Density-matrix conditions for a ring of 10 sites in the attractive Hubbard model

The 10 sites have one orbital each, and the 10 bonds are 1–2–…–10 and 1–10. The Hamiltonian is H = −t Σ hᵢⱼ + U Σ nᵢ↑nᵢ↓, where hᵢⱼ = Σσ (c†ᵢσ cⱼσ + h.c.) hops along a bond. Here t = 1 and U = −4, so energies are in units of t.

We bound E₀, the lowest energy of this finite lattice model with nine electrons and any spin, by minimizing ⟨H⟩ under conditions that every two-electron density matrix obeys. The dual solutions are verified in interval arithmetic.

Bounds are rounded outwards (lower ones down, upper ones up). Gaps, gains and their percentages come from the printed numbers.

The one-electron levels are ±2, ±1.618 (twice) and ±0.618 (twice), so nine free electrons leave an open shell, with three in the two orbitals at −0.618. The best determinant found gives E₀ ≤ −21.336 and a Lanczos vector of spin 1/2 over 52,920 determinants gives E₀ ≤ −22.853, a correlation energy of 1.517.

Averaged over spin rotations and the 20 permutations of the sites that preserve H, the one- and two-electron density matrices have 177 distinct entries, which fix ⟨H⟩ and are tied by ⟨Σnᵢ⟩ = 9 and ⟨c†c(Σnᵢ − 9)⟩ = 0. Condition D asks for ⟨A†A⟩ ≥ 0 for every combination A of products cc, which gives blocks of 55 singlet and 45 triplet pairs. Alone, it lets all 36 electron pairs take the ground state of two electrons with the one-body terms divided by 8. That energy is at least −4.0312 for a singlet and −0.4523 for a triplet, so E₀ ≥ 36×(−4.0312) = −145.1232.

Q does the same for c†c†, and G for c†c less a constant, with 100 charge and 100 spin operators. T1 and T2 ask for ⟨A†A + AA†⟩ ≥ 0 with A made of ccc or of c†cc, in which three-electron terms cancel; T2 has 1000 spin-½ and 450 spin-3/2 operators. Symmetry splits the blocks further.

conditions | largest block | seconds | E₀ ≥ | gap/correlation energy
DQ | 18 | 0.2 | −144.926 | 8047%
DG | 26 | 0.4 | −24.164 | 86%
DQG | 26 | 0.5 | −24.114 | 83%
DQG + T1 | 83 | 2.2 | −23.947 | 72%
DQG + T2 terms within a bond | 26 | 0.5 | −24.114 | 83%
DQG + T2 terms on any two sites | 72 | 0.9 | −23.938 | 72%
DQG + T1 + T2 | 252 | 30 | −23.759 | 60%
DQG at Sᶻ = ½, without the spin average | 52 | 2.1 | −23.535 | 45%

The optima found violate the missing conditions by these lowest eigenvalues, for A with a unit vector of coefficients over distinct products of spin orbitals.

optimum | Q (singlet, triplet) | G (charge, spin) | T1 (spin ½, 3/2) | T2 (spin ½, 3/2)
D | −0.13, −0.12 | −3.9, −4.0 | −0.67, −0.66 | −4.0, −4.0
DQ | imposed | −3.5, −3.5 | −0.50, −0.50 | −3.5, −3.5
DG | −0.087, −0.011 | imposed | −0.10, −0.066 | −0.14, −0.091
DQG | imposed | imposed | −0.065, −0.045 | −0.071, −0.051
DQG + T1 | imposed | imposed | imposed | −0.030, −0.025

A most violated T2 operator at the DQG optimum has 0%, 47% and 53% of its weight on one, two and three sites. Of the 0.355 that T1 and T2 gain together, T1 alone brings 47% and T2 within bonds 0%. Taking one block out of DQG lowers its unrounded bound by 120.509 for G's spin block, 0.134 for G's charge block, 0.083 for D's singlets, 0.049 for Q's singlets and 0.014 for D's triplets, and by under 0.001 for Q's triplets. Some of the uncertified optimal moments compare with the symmetry-averaged trial state's as follows.

moment | DQ | DQG | all five | trial state
⟨n₁↑n₁↓⟩ | 3.587 | 0.361 | 0.355 | 0.319
⟨h₁₂⟩ | 0.145 | 0.969 | 0.956 | 1.010
⟨S₁·S₂⟩ | −0.009 | −0.055 | −0.061 | −0.060
natural occupation 4 | 1.000 | 1.271 | 1.278 | 1.370
natural occupation 5 | 1.000 | 1.271 | 1.278 | 1.370
natural occupation 6 | 0.865 | 0.300 | 0.334 | 0.223

As U varies, the first three rungs give these lower bounds.

U | best determinant | trial spin | E₀ ≤ | DQ | DG | DQG | last gap/correlation energy
−4 | −21.336 | 1/2 | −22.853 | −144.926 | −24.164 | −24.114 | 83%
1 | −10.334 | 1/2 | −10.491 | −11.089 | −10.622 | −10.571 | 51%
2 | −8.366 | 1/2 | −8.982 | −10.448 | −9.346 | −9.256 | 44%
4 | −5.336 | 1/2 | −6.853 | −9.731 | −7.763 | −7.611 | 50%
8 | −3.416 | 1/2 | −4.803 | −9.078 | −6.546 | −6.224 | 102%
16 | −2.480 | 1/2 | −3.459 | −8.603 | −5.926 | −5.415 | 200%